Three-spin clusters in a Heisenberg magnet on an infinite decorated chain of four sites per cell

Site i has spin sᵢ and spin vector Sᵢ (ħ = 1). H is the sum of h over all shifts of the site numbers by multiples of 4. Enclose the ground-state energy per cell, e₀, for
  (a) h = 3S₁·S₄ − S₁·S₅ + 4S₂·S₃ + 3S₂·S₄, with all spins 1/2
  (b) h = 4S₁·S₄ + S₁·S₅ + 4S₂·S₃ + 4S₂·S₄, with all spins 1/2
  (c) h = S₁·S₄ + 3S₁·S₅ + 2S₂·S₃ + 3S₂·S₄, with all spins 1/2
  (d) h = S₁·S₄ − S₁·S₅ + S₂·S₃ + S₂·S₄, with all spins 1/2

Bounds are rounded outwards (lower ones down, upper ones up). Percentages come from the rounded numbers as printed.

(a) Giving each term its own lowest eigenvalue, e₀ ≥ −31/4. On the doublets of three spins ½, the swaps 2Sᵢ·Sⱼ + ½ act as reflections in mirrors 60° apart. So a cluster with couplings u, v, w has the levels −(u + v + w)/4 ± R/2, with R² = u² + v² + w² − uv − uw − vw, and a quartet at (u + v + w)/4. Translates of a term count as the same term. Split h into these parts:
  2S₁·S₄ + S₂·S₄ has R² = 4 + 1 − 2 = 3, minimum −3/4 − √3/2
  S₁·S₄ − S₁·S₅ has R² = 1 + 1 + 1 = 3, minimum −√3/2
  4S₂·S₃ + 2S₂·S₄ has R² = 16 + 4 − 8 = 12, minimum −3/2 − √3
The shared terms add up: 2 + 1 = 3 for S₁·S₄; 1 + 2 = 3 for S₂·S₄. So e₀ ≥ −9/4 − 2√3 ≥ −5.7142.

For an upper bound, take the state, repeated every four sites, with
  the singlets S₁·S₄ = S₂·S₃ = −3/4
A bond between separate factors of the state gives ⟨Sᵢᶻ⟩⟨Sⱼᶻ⟩. This gives ⟨h⟩ = 3·(−3/4) + 4·(−3/4) = −21/4 = −5.25.

Hence −5.7142 ≤ e₀ ≤ −5.25, a gap of 8.8% of the trial energy's depth below the spectrum's mean (at 0). A ring of 12 sites gives −5.576 (uncertified).

(b) Term by term, e₀ ≥ −39/4. Split h into these parts:
  2S₁·S₄ + (4/3)S₂·S₄ has R² = 4 + 16/9 − 8/3 = 28/9, minimum −5/6 − √7/3
  2S₁·S₄ + S₁·S₅ has R² = 3, minimum −3/4 − √3/2
  4S₂·S₃ + (8/3)S₂·S₄ has R² = 16 + 64/9 − 32/3 = 112/9, minimum −5/3 − 2√7/3
Here 2 + 2 = 4 for S₁·S₄; 4/3 + 8/3 = 4 for S₂·S₄. So e₀ ≥ −13/4 − √3/2 − √7 ≥ −6.7618.

For an upper bound, take the state, repeated every four sites, with
  the singlets S₁·S₄ = S₂·S₃ = −3/4
This gives ⟨h⟩ = 4·(−3/4) + 4·(−3/4) = −6.

Hence −6.7618 ≤ e₀ ≤ −6, a gap of 13% of the trial energy's depth below the spectrum's mean (at 0). A ring of 12 sites gives −6.491.

(c) Term by term, e₀ ≥ −27/4. Split h into these parts:
  S₁·S₄ + S₂·S₄ has R² = 1 + 1 − 1 = 1, minimum −1
  (3/2)S₁·S₅ + (3/2)S₅·S₉ has R² = 9/4 + 9/4 − 9/4 = 9/4, minimum −3/2
  2S₂·S₃ + 2S₂·S₄ has R² = 4 + 4 − 4 = 4, minimum −2
Here 1 + 2 = 3 for S₂·S₄; 3/2 + 3/2 = 3 for S₁·S₅. So e₀ ≥ −9/2 = −4.5.

For an upper bound, take the state, repeated every eight sites, with
  S₃ + S₄ (spin 1) and S₂ coupled to spin 1/2 up, with scalar product −1 and ⟨S₂ᶻ⟩ = −1/6, ⟨S₃ᶻ⟩ = ⟨S₄ᶻ⟩ = 1/3
  S₇ + S₈ (spin 1) and S₆ coupled to spin 1/2 up, with scalar product −1 and ⟨S₆ᶻ⟩ = −1/6, ⟨S₇ᶻ⟩ = ⟨S₈ᶻ⟩ = 1/3
  the singlet S₁·S₅ = −3/4
In a group of sites at its largest spin p, Sᵢ acts as sᵢ/p times the group's spin, and an inner bond gives sᵢsⱼ. The moments follow from a rule: if spins p and q are coupled to total spin S with Sᶻ = S, the first has the mean z component [S(S+1) + p(p+1) − q(q+1)]/(2S + 2). Two cells give e₀ ≤ [3·(−3/4) + 2·(−1/2) + 3·(−1/2) + 2·(−1/2) + 3·(−1/2)]/2 = −29/8 = −3.625.

Hence −4.5 ≤ e₀ ≤ −3.625, a gap of 24% of the trial energy's depth below the spectrum's mean (at 0). A ring of 12 sites, which the trial state does not fit, gives −3.585.

(d) Term by term, e₀ ≥ −5/2. Split h into these parts:
  (1/2)S₁·S₄ + (1/3)S₂·S₄ has R² = 1/4 + 1/9 − 1/6 = 7/36, minimum −5/24 − √7/12
  (1/2)S₁·S₄ − S₁·S₅ has R² = 1/4 + 1 + 1/2 = 7/4, minimum 1/8 − √7/4
  S₂·S₃ + (2/3)S₂·S₄ has R² = 1 + 4/9 − 2/3 = 7/9, minimum −5/12 − √7/6
Here 1/2 + 1/2 = 1 for S₁·S₄; 1/3 + 2/3 = 1 for S₂·S₄. So e₀ ≥ −1/2 − √7/2 ≥ −1.8229.

For an upper bound, take the state, repeated every four sites, with
  the singlets S₁·S₄ = S₂·S₃ = −3/4
This gives ⟨h⟩ = −3/4 − 3/4 = −3/2 = −1.5.

Hence −1.8229 ≤ e₀ ≤ −1.5, a gap of 22% of the trial energy's depth below the spectrum's mean (at 0). A ring of 12 sites gives −1.710.